Mean inverse distances in the exact ground state of masses 3, 1 and ∞ and charges −1, −1 and 3

In the 3D continuum (ħ = 1), three particles with masses 3, 1 and ∞ and charges −1, −1 and 3 have
H = p₁²/6 + p₂²/2 + 1/r₁₂ − 3/r₁₃ − 3/r₂₃.
E is the bottom of the spectrum, with particle 3 fixed. Bound ⟨1/r₁₂⟩ and ⟨1/r₂₃⟩ in the ground state.

Final and intermediate bounds are rounded outwards (lower ones down, upper ones up), with their coefficients rounded in the safe direction and ⟨r₁₂⟩ up. Percentages come from the printed numbers.

1. A trial state. Any state's mean energy bounds E from above. Put r₁₂ = x + y, r₁₃ = x + z, r₂₃ = y + z, with volume r₁₂r₁₃r₂₃ dx dy dz. For the weight exp(−αx − βy − γz), let Π = αβγ. In units of 1/Π³, the overlap (the integral of 1) is 2(α + β + γ)(αβ + αγ + βγ) − 4Π, and the integral of 1/r₁₂ is 2α²β² + (α + β + γ)Π. By parts, ψ = e^(−F) has ⟨p²⟩ = ⟨∇²F⟩/2. Take ψ = exp(−2r₁₃ − r₂₃/2).
ψ² has (α, β, γ) = (4, 1, 5), Π = 20 and overlap 2·10·29 − 4·20 = 500. 1/r₁₂ gives 2·4² + 200 = 232, 1/r₁₃ gives 2·20² + 200 = 1000 and 1/r₂₃ gives 2·5² + 200 = 250.
Then p₁² gives 2·1000 = 2000 and p₂² gives (1/2)·250 = 125. The kinetic energy is (1/6)·2000 + (1/2)·125 = 2375/6 and the net attraction is −232 + 3·1000 + 3·250 = 3518.
Multiplying the exponents by λ gives ⟨H⟩ ≤ 0.791667λ² − 7.036λ. At λ ≈ 4.444, E ≤ −7.036²/(4·0.791667) ≤ −15.633. That's below the threshold −27/2, so a ground state exists.

2. Bazley's bound. Without 1/r₁₂ the ground state is exp(−9r₁₃ − 3r₂₃), at −27/2 − 9/2 = −18, and the next level is 27/8 higher. The bare ground state has ⟨r₁₂⟩ = 3/18 + 3/6 − (3·9² + 7·9·3 + 3·3²)/(2·12³) = 205/384, so by Cauchy–Schwarz 1/r₁₂ is at least 1/(205/384) times its projector. That lifts this one state and leaves the next level where it is.
E ≥ −18 + min(1/(205/384), 27/8) = −3306/205 ≥ −16.127.

3. Varying the repulsion. The ground state is a trial state for H + s/r₁₂, so a lower bound L on that gives s⟨1/r₁₂⟩ ≥ L + 15.633.
s = −1: L = −18, so ⟨1/r₁₂⟩ ≤ 2.37.
s = −0.5: L = −18 + min((1/2)/0.5339, 27/8) ≥ −17.064, so ⟨1/r₁₂⟩ ≤ 2.87.
s = 0.4: L = −18 + min(1.4/0.5339, 27/8) ≥ −15.378, so ⟨1/r₁₂⟩ ≥ 0.637.
s = 0.8: L = −18 + min(1.8/0.5339, 27/8) ≥ −14.629, so ⟨1/r₁₂⟩ ≥ 1.25.
s = 1.7: L = −18 + min(2.7/0.5339, 27/8) = −14.625, so ⟨1/r₁₂⟩ ≥ 0.592.

4. Varying particle 2's attraction. The same works for H + s/r₂₃. For 1s exponents a and b, ⟨r₁₂⟩ = 3/(2a) + 3/(2b) − (3a² + 7ab + 3b²)/(2(a + b)³).
s = −2: the exponent becomes 5 and ⟨r₁₂⟩ ≤ 0.3514; L = −27/2 − 5²/2 + min(1/0.3514, 9.375) ≥ −23.155, so ⟨1/r₂₃⟩ ≤ 3.77.
s = −1: the exponent becomes 4 and ⟨r₁₂⟩ ≤ 0.4181; L = −27/2 − 4²/2 + min(1/0.4181, 6) ≥ −19.109, so ⟨1/r₂₃⟩ ≤ 3.48.
s = 1: the exponent becomes 2 and ⟨r₁₂⟩ ≤ 0.7736; L = −27/2 − 2²/2 + min(1/0.7736, 1.5) ≥ −14.208, so ⟨1/r₂₃⟩ ≥ 1.42.

5. The virial theorem. The kinetic energy is T = −E ≥ 15.633, and dilating the bare bound −18 limits the attraction to 2√(18T). The repulsion is the attraction less 2T, and that limit falls for T > 9/2, so ⟨1/r₁₂⟩ ≤ 2(√(18·15.633) − 15.633) ≤ 2.29.

Result: 1.25 ≤ ⟨1/r₁₂⟩ ≤ 2.29 and 1.42 ≤ ⟨1/r₂₃⟩ ≤ 3.48. The trial state has 2.06 and 2.22, and the widths are 50.5% and 92.8% of those, against 3.2% for the energy. A large basis gives 1.99 and 2.20 (uncertified).

Second case. Three particles with masses 3, 1 and ∞ and charges −1/2, −1 and 3 have
H = p₁²/6 + p₂²/2 + 1/(2r₁₂) − 3/(2r₁₃) − 3/r₂₃.

1. A trial state. Take ψ = exp(r₁₂/2 − 6r₁₃ − 4r₂₃).
ψ² has (α, β, γ) = (11, 7, 20), Π = 1540 and overlap 2·38·437 − 4·1540 = 27052. 1/r₁₂ gives 2·77² + 58520 = 70378, 1/r₁₃ gives 2·220² + 58520 = 155320 and 1/r₂₃ gives 2·140² + 58520 = 97720.
Then p₁² gives −(1/2)·70378 + 6·155320 = 896731 and p₂² gives −(1/2)·70378 + 4·97720 = 355691. The kinetic energy is (1/6)·896731 + (1/2)·355691 = 981902/3 and the net attraction is −(1/2)·70378 + (3/2)·155320 + 3·97720 = 490951.
Multiplying the exponents by λ gives ⟨H⟩ ≤ 12.099λ² − 18.148λ. At λ ≈ 0.7500, E ≤ −18.148²/(4·12.099) ≤ −6.805. That's below the threshold −9/2, so a ground state exists.

2. Bazley's bound. Without 1/(2r₁₂) the ground state is exp(−9r₁₃/2 − 3r₂₃), at −27/8 − 9/2 = −63/8, and the next level is 81/32 higher. The bare ground state has ⟨r₁₂⟩ = 3/9 + 3/6 − (3·(9/2)² + 7·(9/2)·3 + 3·3²)/(2·(15/2)³) = 463/750, so by Cauchy–Schwarz 1/(2r₁₂) is at least (1/2)/(463/750) times its projector.
E ≥ −63/8 + min((1/2)/(463/750), 81/32) ≥ −7.066.

3. Varying the repulsion. The ground state is a trial state for H + s/r₁₂, so a lower bound L on that gives s⟨1/r₁₂⟩ ≥ L + 6.805.
s = −0.5: L = −63/8 = −7.875, so ⟨1/r₁₂⟩ ≤ 2.14.
s = −0.25: L = −63/8 + min((1/4)/0.6174, 81/32) ≥ −7.471, so ⟨1/r₁₂⟩ ≤ 2.67.
s = 0.5: L = −63/8 + min(1/0.6174, 81/32) ≥ −6.256, so ⟨1/r₁₂⟩ ≥ 1.09.
s = 1: L = −63/8 + min(1.5/0.6174, 81/32) ≥ −5.446, so ⟨1/r₁₂⟩ ≥ 1.35.
s = 1.7: L = −63/8 + min(2.2/0.6174, 81/32) ≥ −5.344, so ⟨1/r₁₂⟩ ≥ 0.859.

4. Varying particle 2's attraction. The same works for H + s/r₂₃.
s = −1: the exponent becomes 4 and ⟨r₁₂⟩ ≤ 0.5173; L = −27/8 − 4²/2 + min((1/2)/0.5173, 2.53125) ≥ −10.409, so ⟨1/r₂₃⟩ ≤ 3.61.
s = −0.7: the exponent becomes 3.7 and ⟨r₁₂⟩ ≤ 0.5408; L = −27/8 − 3.7²/2 + min((1/2)/0.5408, 2.53125) ≥ −9.296, so ⟨1/r₂₃⟩ ≤ 3.56.
s = 0.7: the exponent becomes 2.3 and ⟨r₁₂⟩ ≤ 0.7485; L = −27/8 − 2.3²/2 + min((1/2)/0.7485, 1.98375) ≥ −5.352, so ⟨1/r₂₃⟩ ≥ 2.07.
s = 1: the exponent becomes 2 and ⟨r₁₂⟩ ≤ 0.8362; L = −27/8 − 2²/2 + min((1/2)/0.8362, 1.5) ≥ −4.778, so ⟨1/r₂₃⟩ ≥ 2.02.

5. The virial theorem. The kinetic energy is T = −E ≥ 6.805, and dilating the bare bound −63/8 limits the attraction to 2√((63/8)T). The repulsion is the attraction less 2T, and that limit falls for T > 63/32, so ⟨1/r₁₂⟩ ≤ 2(√((63/8)·6.805) − 6.805)/(1/2) ≤ 2.07.

Result: 1.35 ≤ ⟨1/r₁₂⟩ ≤ 2.07 and 2.07 ≤ ⟨1/r₂₃⟩ ≤ 3.56. The trial state has 1.95 and 2.71, and the widths are 36.9% and 55.0% of those, against 3.8% for the energy. A large basis gives 1.99 and 2.76 (uncertified).